The second heavy-hole miniband of a Ge/SiGe superlattice with six layers in 21.2 nm

At zero in-plane momentum, a heavy hole's envelope u(z) has H = −(d/dz) p (d/dz) + V, with p = (38.1/m) meV nm² for a relative mass m. These model layers repeat without end:

layer | material | d (nm) | V (meV) | m
1 | Si0.3Ge0.7 | 2 | 210 | 0.22
2 | Ge | 5 | 0 | 0.2
3 | Si0.3Ge0.7 | 2 | 210 | 0.22
4 | Ge | 6 | 0 | 0.2
5 | Si0.3Ge0.7 | 1.2 | 210 | 0.22
6 | Ge | 5 | 0 | 0.2

Enclose miniband 2 for all Bloch vectors, in meV.

All bounds are rounded outwards (lower ones down, upper ones up). Widths, gaps and percentages come from the printed bounds.

A free (Neumann) cut lets u jump, so it can only lower the levels. A hard (Dirichlet) one forces u = 0, and can only raise them. Neither leaves any dependence on the Bloch vector. Cutting all six interfaces leaves boxes with levels V + p(jπ/d)², from j = 0 if free and j = 1 if hard. Here p ≈ 173.2, 190.5, 173.2, 190.5, 173.2, 190.5 and pπ²/d² ≈ 427, 75.2, 427, 52.2, 1187, 75.2. Rounded outwards, the free levels start 0, 0, 0 and the hard ones 53, 76, 76.

Cutting through the middles of layers 1, 3 and 5 leaves three wells.

between layers | lowest free levels ≥ | lowest hard levels ≤
1 and 3 | 32.8 | 43.1, 171.3
3 and 5 | 23.4, 93.8 | 34.6, 137.8
5 and 1 | 29.6, 118.8 | 46.2

Sorted, these put miniband 2 in [29.6, 43.1] and miniband 3 above 32.8, which doesn't separate them.

Each level is certified by a count. A layer's solution with end values u and w gives ⟨H − E⟩ = a(u² + w²) − 2buw, where q = √(|E − V|/p), a = pq cot qd and b = pq/sin qd (hyperbolic if E < V). Adding these forms gives an exact Schur complement, a cyclic matrix in which neighbouring interfaces couple by −b (the last by +b if u is antiperiodic). So the levels below E number Σ ⌊qd/π⌋, over layers with E > V, plus that matrix's negative pivots (Wittrick–Williams).

By Floquet theory the bottom of miniband 2 is the second antiperiodic level. At E = 34.9, with p and q unrounded in the later columns:

layer | E − V | q | qd | a | b
1 | −175.1 | 1.0055 | 2.011 | 180.49 | 47.47
2 | 34.9 | 0.4280 | 2.140 | −52.18 | 96.81
3 | −175.1 | 1.0055 | 2.011 | 180.49 | 47.47
4 | 34.9 | 0.4280 | 2.568 | −126.25 | 150.29
5 | −175.1 | 1.0055 | 1.207 | 208.38 | 114.45
6 | 34.9 | 0.4280 | 2.140 | −52.18 | 96.81

From the interface before layer 1, the diagonal is 128.31, 128.31, 128.31, 54.24, 82.13, 156.20 and the corner entry 96.81. These rounded entries have pivots 128, 111, 43.7, 2.7, −8423, 2.6, of the same signs as the exact ones, so the count is 0 + 1 = 1 and the bottom is above 34.9.

The top of miniband 2 is the second periodic level. At E = 37.3:

layer | E − V | q | qd | a | b
1 | −172.7 | 0.9986 | 1.997 | 179.43 | 47.82
2 | 37.3 | 0.4425 | 2.212 | −62.98 | 105.22
3 | −172.7 | 0.9986 | 1.997 | 179.43 | 47.82
4 | 37.3 | 0.4425 | 2.655 | −159.33 | 180.25
5 | −172.7 | 0.9986 | 1.198 | 207.58 | 114.80
6 | 37.3 | 0.4425 | 2.212 | −62.98 | 105.22

From the interface before layer 1, the diagonal is 116.45, 116.45, 116.45, 20.10, 48.25, 144.60 and the corner entry −105.22. These rounded entries have pivots 116, 96.8, 2.1, −1073, 78.5, −4.7, of the same signs as the exact ones, so the count is 0 + 2 = 2 and the top is below 37.3.

Bisecting on the same count gives the levels for each choice of cut:

cut at | bottom ≥ | top ≤ | excess over the last row's width | time
every interface | 0 | 76 | 3134% | –
every barrier | 29.6 | 43.1 | 474% | 0.2 s
middle of layer 1 only | 34.78 | 39.70 | 109% | 88 ms on average
middle of layer 2 only | 34.69 | 39.00 | 83% | –
middle of layer 3 only | 34.06 | 37.53 | 48% | –
middle of layer 4 only | 28.1 | 39.5 | 385% | –
middle of layer 5 only | 30.98 | 37.29 | 169% | –
middle of layer 6 only | 34.12 | 37.91 | 61% | –
no cut | 34.94 | 37.29 | – | 65 ms

The free cut in layer 5 loses about 4.0 at the bottom. Adding γu² just after it and subtracting γu² just before it changes nothing in the uncut crystal, but makes the bound 34.31 at γ = 100, 34.94 at γ = 200 and 33.99 at γ = 410 meV nm. These γ are chosen from the uncut crystal's edge state, as about half, once and twice its p(du/dz)/u ≈ 204 there.

With no cut, the bottom is also at most 34.95 and the top at least 37.28, so the width lies in [2.33, 2.35]. Miniband 1 ends in [26.58, 26.59], so the gap below lies in [8.35, 8.37]. Miniband 3 starts in [39.88, 39.89], so the gap above lies in [2.59, 2.61].